Is there a gap in a qutrit chain with the moves 01 ↔ 10, 02 ↔ 11 and 12 ↔ 21?

Each site of an infinite chain has the states |0⟩, |1⟩, |2⟩, and H = Σhᵢ, where hᵢ acts on 2 consecutive sites as P₁ + P₂ + P₃ + (1/2)P₄, with orthogonal projectors on
P₁: 2|01⟩ − |10⟩
P₂: |02⟩ − 3|11⟩
P₃: |12⟩ − |21⟩
P₄: |22⟩
Bound Δ, the infimum of the positive spectrum over all finite defects and domain walls between zero-energy states.

All bounds are rounded outwards (lower ones down, upper ones up). The percentage width comes from the printed bounds, as does the percentage after “at least”, which is rounded down.

The moves conserve the count N(1) + 2N(2). Up to period 3, the repeating pattern on which no term acts is 0.

Upper bounds. H maps a finite defect in such patterns only to other shapes and positions of it, and any positive level among these is at least Δ (z is the Bloch phase per step, tried at ±1). A search of hundreds of defects for low levels gave these examples:
- …000 1 000… only hops, in steps of 1. On it 5H = 5 − 2z − 2z⁻¹. At z = 1 this is 1/5.
- …000 2 000… reaches more than 1000 shapes. Keeping 3, 10, 40, 200, 1000 of them, always adding the narrowest neighbour (widths up to 3, 10, 40, 200, 1000), and minimizing ⟨H²⟩/⟨H⟩, which ignores zero modes, gives Δ ≤ 0.0514, 0.0379, 0.0379, 0.0379, 0.0379, the last at z = 1.

On 3 sites, h₁+h₂ splits the strings on which it acts into connected classes:
001 010 100: [[4,−2,0], [−2,5,−2], [0,−2,1]]/5, eigenvalues 0, 3/5, 7/5
002 011 020 101 110: [[1,−3,0,0,0], [−3,17,0,−4,0], [0,0,1,0,−3], [0,−4,0,10,−4], [0,0,−3,−4,11]]/10, characteristic polynomial x(1250x⁴ − 5000x³ + 6175x² − 2350x + 87), eigenvalues 0, 0.0414, 0.624, 1.38, 1.96
012 021 102 111: [[13,−5,−4,0], [−5,6,0,−3], [−4,0,3,−3], [0,−3,−3,18]]/10, characteristic polynomial 1000x⁴ − 4000x³ + 4720x² − 1440x + 9, eigenvalues 0.00638, 0.459, 1.54, 1.99
022 112 121 202 211: [[6,−3,0,0,0], [−3,14,−5,0,0], [0,−5,10,0,−5], [0,0,0,1,−3], [0,0,−5,−3,14]]/10, characteristic polynomial 800x⁵ − 3600x⁴ + 5440x³ − 3180x² + 630x − 9, eigenvalues 0.0155, 0.387, 0.642, 1.48, …
120 201 210: [[5,0,−5], [0,8,−4], [−5,−4,7]]/10, characteristic polynomial x(10x² − 20x + 9), eigenvalues 0, (10 − √10)/10, (10 + √10)/10
122 212 221: [[2,−1,0], [−1,2,−1], [0,−1,2]]/2, characteristic polynomial (x − 1)(2x² − 4x + 1), eigenvalues (2 − √2)/2, 1, (2 + √2)/2
220: 1/2
222: 1

Lower bounds. Let εₘ be the least nonzero level of m consecutive terms with open ends. Terms more than 1 apart commute, so their products are ≥ 0, and ‖h‖ ≤ 1. Squaring the block and adding its translates, as Knabe did, then gives Δ ≥ (mεₘ − 1)/(m − 1), which no length below makes positive. More flexibly, a semidefinite program makes Σᵢⱼhᵢhⱼ/(m − |i − j|) − γΣhᵢ/m + Y⊗1 − 1⊗Y ≥ 0 on the block, where Y acts on the excited states of m − 1 terms, within each class of strings that they connect. Over all translates Y cancels and only distant products are missing, so H² ≥ γH and Δ ≥ γ.
m | largest matrix | εₘ ≥ | in the class of | unknowns in Y | γ | seconds
2 | 5 | 0.00638 | 012 | 4 | fails (≈ −0.94) | 0.02
3 | 12 | 0.00614 | 0012 | 49 | fails (≈ −0.068) | 0.05
4 | 30 | 0.00606 | 00012 | 362 | 0.00916 | 0.3
5 | 76 | 0.00604 | 000012 | 2611 | 0.0285 | 6
6 | 196 | 0.00603 | 0000012 | – | not run | 0.1

What mattered at m = 4. Each version of that inequality is limited by a worst block state (uncertified), whose products at distance 0, 1, … add up to about the best γ, in units of its energy. With Y = 0 it has 38, 48, 11, 3% of its energy on successive terms, whereas Y forces equal shares.
version | % of its energy in the leading parts of h | products by distance | γ
Y = 0 | P₂: 67, P₁: 22, P₃: 11 | 1.000, −1.328, 0.016, 0.001 | none
no products beyond distance 1 | P₁: 63, P₂: 35, P₃: 2 | 1.000, −1.219 | none
full | P₁: 61, P₂: 39, the rest: <1 | 1.0000, −1.0296, 0.0379, 0.0008 | 0.00916

So 0.0285 ≤ Δ ≤ 0.0379, a width of 25% of the upper bound. The level ε₆ ≤ 0.00604, with 45, 52, 3, <1, ≈0, ≈0% of its energy on successive terms, lies at least 78% below Δ: the ends put it inside the bulk gap.